The magnetization curve of the spin-(½, 2) Heisenberg ladder with unequal diagonals

Each cell n ∈ ℤ has spins aₙ and bₙ of lengths ½ and 2 (ħ = 1), and

H = H₀ − h Sᶻ_total, with H₀ = Σₙ [−aₙ·aₙ₊₁ − bₙ·bₙ₊₁ + 0.25 aₙ·bₙ + 2 aₙ·bₙ₊₁ + 1.5 bₙ·aₙ₊₁].

Bound M, the ground state's Sᶻ per cell, for h ≥ 0.

Bounds on energies, M and h are rounded outwards (lower ones down, upper ones up). Widths come from the printed bounds.

Let e(h) be the ground-state energy per cell. At h = 6.75, the translates of

K = −1.25 a₁·a₂ + 0.25 a₂·a₃ − b₁·b₂ − 0.5 a₁·b₁ + 0.75 a₂·b₂ + 2 a₁·b₂ + 1.5 b₂·a₃ − 3.25 aᶻ₁ − aᶻ₂ − 2.5 aᶻ₃ + 0.75 bᶻ₁ − 7.5 bᶻ₂

add up to H. The lowest sectors of K begin at −18.334 for total Sᶻ = 3/2 (28 states), −18.879 for 5/2 (20), −18.899 for 7/2 (12) and −18.485 for 9/2 (5). So e(6.75) ≥ −18.899.

Below, L ≤ e comes in the same way from clusters of up to seven spins, with optimized weights. These are separate certificates, which are not printed, and L(6.75) = −18.774 improves on the bound from K. A matrix-product state with ⟨H₀⟩ ≤ ε and magnetization m (both rounded safely) gives e ≤ U = ε − hm, rounded up. Reversing all spins shows that M ≥ 0 for h > 0. A ground state at h is a trial state at h′, so (h′ − h)M ≤ U(h) − L(h′), and the best h′ on each side gives the last column. A cluster certificate proves M = 2.5 for h > 9.376.

h | ε | m | U | L | proved M
0 | −8.5918 | 1.5 | −8.5918 | −8.658 | within ±1.51
0.75 | −8.5918 | 1.5 | −9.7168 | −9.766 | 1.411 to 1.510
1.5 | −8.5918 | 1.5 | −10.8418 | −10.89 | 1.455 to 1.511
2.25 | −8.5918 | 1.5 | −11.9668 | −12.017 | 1.470 to 1.513
3 | −8.5918 | 1.5 | −13.0918 | −13.147 | 1.478 to 1.516
3.75 | −8.5918 | 1.5 | −14.2168 | −14.279 | 1.483 to 1.520
4.5 | −8.5918 | 1.5 | −15.3418 | −15.399 | 1.486 to 1.526
5.25 | −8.5918 | 1.5 | −16.4668 | −16.519 | 1.489 to 1.539
6 | −8.5918 | 1.5 | −17.5918 | −17.642 | 1.490 to 1.577
6.75 | −8.315 | 1.5411 | −18.7174 | −18.774 | 1.49 to 1.79
7.5 | −6.4746 | 1.8001 | −19.9753 | −20.057 | 1.60 to 2.04
8.25 | −4.5672 | 2.0423 | −21.4161 | −21.502 | 1.81 to 2.25
9 | −2.3052 | 2.3043 | −23.0439 | −23.099 | 2.05 to 2.45
9.75 | −0.5 | 2.5 | −24.875 | −24.875 | 2.5

The trial energy −8.5918 − 1.5h exceeds L(0) by at most 0.0662 and L(6.75) by at most 0.0572, so 1.5 − 0.0662/h ≤ M ≤ 1.5 + 0.0572/(6.75 − h) in between. For 1.5 ≤ h ≤ 4.5, this keeps M within 1.455 to 1.526, where 3/2 is 3/5 of saturation. The trial state at h = 0 has, averaged over n, ⟨aᶻₙ⟩ = −0.436, ⟨bᶻₙ⟩ = 1.936, ⟨aₙ·aₙ₊₁⟩ = 0.228, ⟨bₙ·bₙ₊₁⟩ = 3.909, ⟨aₙ·bₙ⟩ = −1.025, ⟨aₙ·bₙ₊₁⟩ = −1.242 and ⟨bₙ·aₙ₊₁⟩ = −1.143.

At h = 3, the rows 0.75 and 6.75 give (−9.766 + 13.0918)/2.25 ≤ M ≤ (−13.0918 + 18.774)/3.75. That interval depends on the cluster (a run of sites in the order a₁, b₁, a₂, …) as follows. The row a₁…a₃ beats the −18.899 of K on the same cluster, because K has simple weights in place of the optimal ones.

best of up to three clusters of each length, by the sum of both L | L(0.75) | L(6.75) | M(3) | width, as a part of saturation | time
a₁…b₂ | −10.413 | −19.413 | 1.19 to 1.69 | 20% | 0.05 s
a₁…a₃ | −10.189 | −18.865 | 1.29 to 1.54 | 10% | 0.2 s
a₁…b₃ | −9.861 | −18.863 | 1.43 to 1.54 | 4.4% | 0.7 s
first table (up to 7 spins) | −9.766 | −18.774 | 1.478 to 1.516 | 1.5% | 2 s

The rounded table can't prove an exactly flat plateau, but it limits how wide one can be. A state of magnetization M has ⟨H₀⟩ ≥ L + hM for every row of the first table. To be a ground state it must lie at or below every trial energy, which is possible only between the fields listed here for chosen values of M.

M | ⟨H₀⟩ ≥ | lowest h | highest h
1/2 | −8.658 | 0 | (−8.5918 + 8.658)/(1.5 − 0.5) ≤ 0.07
3/2 | −8.64 | 0 | (−6.4746 + 8.64)/(1.8001 − 1.5) ≤ 7.22